Binary alloy on the bcc lattice, with V₁, V₃ and W

The infinite bcc lattice consists of the integer points (x, y, z) with all three coordinates even or all odd, with metric R² = x² + y² + z². Each site has an occupation n = 0 or 1, and H = Σ V nᵢnⱼ + Σ W nᵢnⱼnₖ, counting each pair once, with couplings labelled by symmetry class. A solute atom has n = 1, and a host atom n = 0. W acts on every image of the triangle (0,0,0), (2,2,0), (1,1,1) (12 per site).

class | R² | example | pairs per site
1 | 3 | (0,0,0) to (1,1,1) | 4
3 | 8 | (0,0,0) to (2,2,0) | 6

Bound the least energy per site E₀ at each concentration θ from 0 to 1, for (V₁, V₃, W) = (10, 5, −1), (20, 3, −3), (12, −1, 3), (8, 2, 1) and (5, 2, 1).

With spatial averages θ = ⟨n⟩, P = ⟨nᵢnⱼ⟩ and T = ⟨nᵢnⱼnₖ⟩, the energy per site is E = 4V₁P₁ + 6V₃P₃ + 12WT. An inequality that holds in every state of a small cluster can be averaged over all the cluster's symmetry images. That makes it a linear constraint on these moments in any configuration, periodic or not. Below, a, b, c, … are the values on a cluster's sites, in order, and brackets give the classes of their pairs. Coexisting domains of two structures attain the chord between their points (θ, E). Kanamori's method proves a chord to be E₀ by writing E minus the chord as a sum of nonnegative terms.

For (10, 5, −1), E = 40P₁ + 30P₃ − 12T. A search of periodic cells suggests these structures, with moments (θ, P₁, P₃, T):
I: the pure host; (0, 0, 0, 0); E = 0
II: solute atoms only where 2x + z ≡ 0 mod 5 (5-site cell, space group I4/m); (1/5, 0, 0, 0); E = 0
III: solute atoms only where z ≡ 0 mod 3 (3-site cell, C11b order); (1/3, 0, 1/9, 0); E = 10/3
IV: solute atoms only where 3x − z ≡ 0, 2 mod 8 (4-site cell, space group Imma); (1/2, 1/8, 1/4, 0); E = 25/2
V: host atoms only where 2x + z ≡ 0, 1 mod 5 (5-site cell, space group C2/m); (3/5, 3/10, 3/10, 1/10); E = 99/5
VI: host atoms only where z ≡ 0 mod 3 (3-site cell, C11b order); (2/3, 1/3, 4/9, 1/9); E = 76/3
VII: host atoms only where 2x + z ≡ 0 mod 5 (5-site cell, space group I4/m); (4/5, 3/5, 3/5, 2/5); E = 186/5
VIII: the pure solute; (1, 1, 1, 1); E = 58

On the triangle a (0,0,0), b (2,2,0), c (1,1,1) [ac, bc in class 1; abc in T], ⟨ac(1−b) + bc(1−a)⟩ = 2P₁ − 2T, so L₁ = P₁ − T ≥ 0.
Chord I–II is exact, as E = 12L₁ + 28P₁ + 30P₃ ≥ 0.
On the centred tetrahedron a (0,0,0), b (2,2,0), c (1,1,1), d (2,0,2), e (0,2,2) [ac, bc, cd, ce in class 1; ab, ad, ae, bd, be, de in 3], the integer N = a+b+c+d+e has ⟨N⟩ = 5θ and ⟨N²⟩ = 5θ + 8P₁ + 12P₃, so (N−1)(N−2) ≥ 0 gives L₂ = 1 − 5θ + 4P₁ + 6P₃ ≥ 0.
Chord II–III is exact, as E − (25θ − 5) = 12L₁ + 5L₂ + 8P₁ ≥ 0.
On the centred tetrahedron a (0,0,0), b (2,2,0), c (1,1,1), d (2,0,2), e (0,2,2), add these lines, whose means follow the arrows:
  −2(a + b + d + e) − 3c → −11θ
  2(ac + bc + cd + ce) → 8P₁
  ab + ad + ae + bd + be + de → 6P₃
  −(abc + acd + ace + bcd + bce + cde) → −6T
Over 2⁵ states the least sum is −3, so L₃ = 3 − 11θ + 8P₁ + 6P₃ − 6T ≥ 0.
Chord III–IV is exact, as E − (55θ − 15) = 5L₃ + 18T ≥ 0.
On the sites of L₂, N = a+b+2c+d+e has ⟨N⟩ = 6θ and ⟨N²⟩ = 8θ + 16P₁ + 12P₃, so (N−3)(N−4) ≥ 0 gives L₄ = 6 − 17θ + 8P₁ + 6P₃ ≥ 0.
Chord IV–V is exact, as E − (73θ − 24) = 2L₃ + 3L₄ ≥ 0.
On (0,0,0), (2,2,0), (1,1,1) [ac, bc in 1; ab in 3; abc in T], L₅ = ⟨(1−a)(1−b)(1−c)⟩ = 1 − 3θ + 2P₁ + P₃ − T ≥ 0.
On the sites of L₂, N = a+b+c+d+e has ⟨N⟩ = 5θ and ⟨N²⟩ = 5θ + 8P₁ + 12P₃, so (N−3)(N−4) ≥ 0 gives L₆ = 6 − 15θ + 4P₁ + 6P₃ ≥ 0.
Chord V–VI is exact, as E − (83θ − 30) = L₄ + 12L₅ + 2L₆ ≥ 0.
On (0,0,0), (1,1,1) [in class 1], L₇ = ⟨(1−a)(1−b)⟩ = 1 − 2θ + P₁ ≥ 0.
Chord VI–VII is exact, as E − (89θ − 34) = 12L₅ + 3L₆ + 4L₇ ≥ 0.
On (0,0,0), (2,2,0) [in class 3], L₈ = ⟨(1−a)(1−b)⟩ = 1 − 2θ + P₃ ≥ 0.
Chord VII–VIII is exact, as E − (104θ − 46) = 12L₅ + 16L₇ + 18L₈ ≥ 0.

The formation energies E − 58θ are −58/5 (II), −16 (III), −33/2 (IV), −15 (V), −40/3 (VI) and −46/5 (VII). A linear program at fixed θ also bounds E₀, starting from the range that the one-site moment leaves each term alone (Fréchet's inequalities). The table gives its bound at the θ of II, III, IV, V, VI and VII as larger clusters are admitted, and the worst gap there, relative to the 4 by which III beats a random arrangement with the same θ, which has E = 22/3.

θ | 1/5 | 1/3 | 1/2 | 3/5 | 2/3 | 4/5 | gap
each term alone (Fréchet) | −12/5 | −4 | −6 | 34/5 | 46/3 | 162/5 | 463%
plus L on ≤ 3 sites | 0 | 0 | 10 | 18 | 70/3 | 186/5 | 83%
plus L on ≤ 5 sites | 0 | 10/3 | 25/2 | 99/5 | 76/3 | 186/5 | 0

For (20, 3, −3), E = 80P₁ + 18P₃ − 36T. The candidates are:
I: θ = 0, E = 0
II: θ = 1/5, E = 0
III: θ = 1/3, E = 2
IX: solute atoms only where x ≡ 0 mod 2 (2-site cell, B2 order); (1/2, 0, 1/2, 0); E = 9
VIII: θ = 1, E = 62

Chord I–II is exact, as E = 36L₁ + 44P₁ + 18P₃ ≥ 0.
Chord II–III is exact, as E − (15θ − 3) = 36L₁ + 3L₂ + 32P₁ ≥ 0.
On a (1,1,−1), b (0,0,0), c (2,0,0), d (0,2,0), e (1,1,1), add:
  b − 2(a + c + d + e) → −7θ
  2(ac + ad + ce + de) → 8P₁
  3cd → 3P₃
  2ae − (bc + bd) → 0, in a further class 2, with R² = 4
  −2(acd + cde) → −4T
Over 2⁵ states the least sum is −2, so L₉ = 2 − 7θ + 8P₁ + 3P₃ − 4T ≥ 0.
Chord III–IX is exact, as E − (42θ − 12) = 12L₁ + 6L₉ + 20P₁ ≥ 0.
Chord IX–VIII is exact, as E − (106θ − 44) = 18L₁ + 18L₅ + 26L₇ ≥ 0.
The formation energies E − 62θ are −62/5 (II), −56/3 (III) and −22 (IX).

For (12, −1, 3), E = 48P₁ − 6P₃ + 36T. The candidates are:
I: θ = 0, E = 0
IX: θ = 1/2, E = −3
VI: θ = 2/3, E = 52/3
VII: θ = 4/5, E = 198/5
VIII: θ = 1, E = 78

On the sites of L₅, ⟨a(1−b)(1−c) + b(1−a)(1−c)⟩ = 2θ − 2P₁ − 2P₃ + 2T, so L₁₀ = θ − P₁ − P₃ + T ≥ 0.
Chord I–IX is exact, as E + 6θ = 6L₁₀ + 54P₁ + 30T ≥ 0.
On the sites of L₉, add:
  b − 2(a + e) → −3θ
  −cd → −P₃
  2ae − (bc + bd) → 0, in class 2
  2(acd + cde) → 4T
Over 2⁵ states the least sum is −2, so L₁₁ = 2 − 3θ − P₃ + 4T ≥ 0.
Chord IX–VI is exact, as E − (122θ − 64) = 4L₅ + 40L₇ + 10L₁₁ ≥ 0.
Chord VI–VII is exact, as E − (167θ − 94) = 5L₆ + 64L₇ + 36L₁₀ ≥ 0.
Chord VII–VIII is exact, as E − (192θ − 114) = 84L₇ + 30L₈ + 36L₁₀ ≥ 0.
The formation energies E − 78θ are −42 (IX), −104/3 (VI) and −114/5 (VII).

For (8, 2, 1), E = 32P₁ + 12P₃ + 12T. The candidates are:
I: θ = 0, E = 0
II: θ = 1/5, E = 0
III: θ = 1/3, E = 4/3
IX: θ = 1/2, E = 6
VI: θ = 2/3, E = 52/3
VII: θ = 4/5, E = 156/5
VIII: θ = 1, E = 56

Chord I–II is exact, as E = 32P₁ + 12P₃ + 12T ≥ 0.
Chord II–III is exact, as E − (10θ − 2) = 2L₂ + 24P₁ + 12T ≥ 0.
Chord III–IX is exact, as E − (28θ − 8) = 4L₉ + 28T ≥ 0.
On a (1,1,−1), b (0,0,0), c (2,0,0), d (0,2,0), e (1,−1,1), f (−1,1,1), add:
  2a → 2θ
  −(ab + ac + ad) → −3P₁
  −(ae + af) → −2P₃
  abe + abf + acd + ace + adf → 5T
Over 2⁶ states the least sum is 0, so L₁₂ = 2θ − 3P₁ − 2P₃ + 5T ≥ 0.
Chord IX–VI is exact, as E − (68θ − 28) = 28L₅ + 8L₁₂ ≥ 0.
Chord VI–VII is exact, as E − (104θ − 52) = 4L₆ + 28L₇ + 12L₁₀ ≥ 0.
Chord VII–VIII is exact, as E − (124θ − 68) = 44L₇ + 24L₈ + 12L₁₀ ≥ 0.
The formation energies E − 56θ are −56/5 (II), −52/3 (III), −22 (IX), −20 (VI) and −68/5 (VII).

For (5, 2, 1), E = 20P₁ + 12P₃ + 12T. The candidates are:
I: θ = 0, E = 0
II: θ = 1/5, E = 0
III: θ = 1/3, E = 4/3
IV: θ = 1/2, E = 11/2
VI: θ = 2/3, E = 40/3
VII: θ = 4/5, E = 24
VIII: θ = 1, E = 44

Chord I–II is exact, as E = 20P₁ + 12P₃ + 12T ≥ 0.
Chord II–III is exact, as E − (10θ − 2) = 2L₂ + 12P₁ + 12T ≥ 0.
On a (1,1,−1), b (0,0,0), c (2,0,0), d (0,2,0), e (1,−1,1), f (−1,1,1), g (1,1,1), k (0,0,2), add:
  −6(b + g) − 12(a + c + d + e + f + k) → −84θ
  6(ab + ac + ad + be + bf + ce + cg + df + dg + ek + fk + gk) → 72P₁
  6(ae + af + cd + ck + dk + ef) → 36P₃
  −3(acd + ace + adf + cek + dfk + efk) − 4(abe + abf + bef + cdg + cgk + dgk) → −42T
Over 2⁸ states the least sum is −24, so L₁₃ = 4 − 14θ + 12P₁ + 6P₃ − 7T ≥ 0.
Chord III–IV is exact, as E − (25θ − 7) = L₃ + L₁₃ + 25T ≥ 0.
On the sites of L₁₃, add:
  −(a + c + d + e + f + k) → −6θ
  −2(ab + be + bf + cg + dg + gk) → −12P₁
  −(ae + af + cd + ck + dk + ef) → −6P₃
  4(abe + abf + bef + cdg + cgk + dgk) + 3(acd + ace + adf + cek + dfk + efk) → 42T
Over 2⁸ states the least sum is −6, so L₁₄ = 1 − θ − 2P₁ − P₃ + 7T ≥ 0.
Chord IV–VI is exact, as E − (47θ − 18) = L₄ + 9L₅ + 3L₁₄ ≥ 0.
Chord VI–VII is exact, as E − (80θ − 40) = 4L₆ + 16L₇ + 12L₁₀ ≥ 0.
Chord VII–VIII is exact, as E − (100θ − 56) = 32L₇ + 24L₈ + 12L₁₀ ≥ 0.
The formation energies E − 44θ are −44/5 (II), −40/3 (III), −33/2 (IV), −16 (VI) and −56/5 (VII).

The searches whose results were kept took 2 s.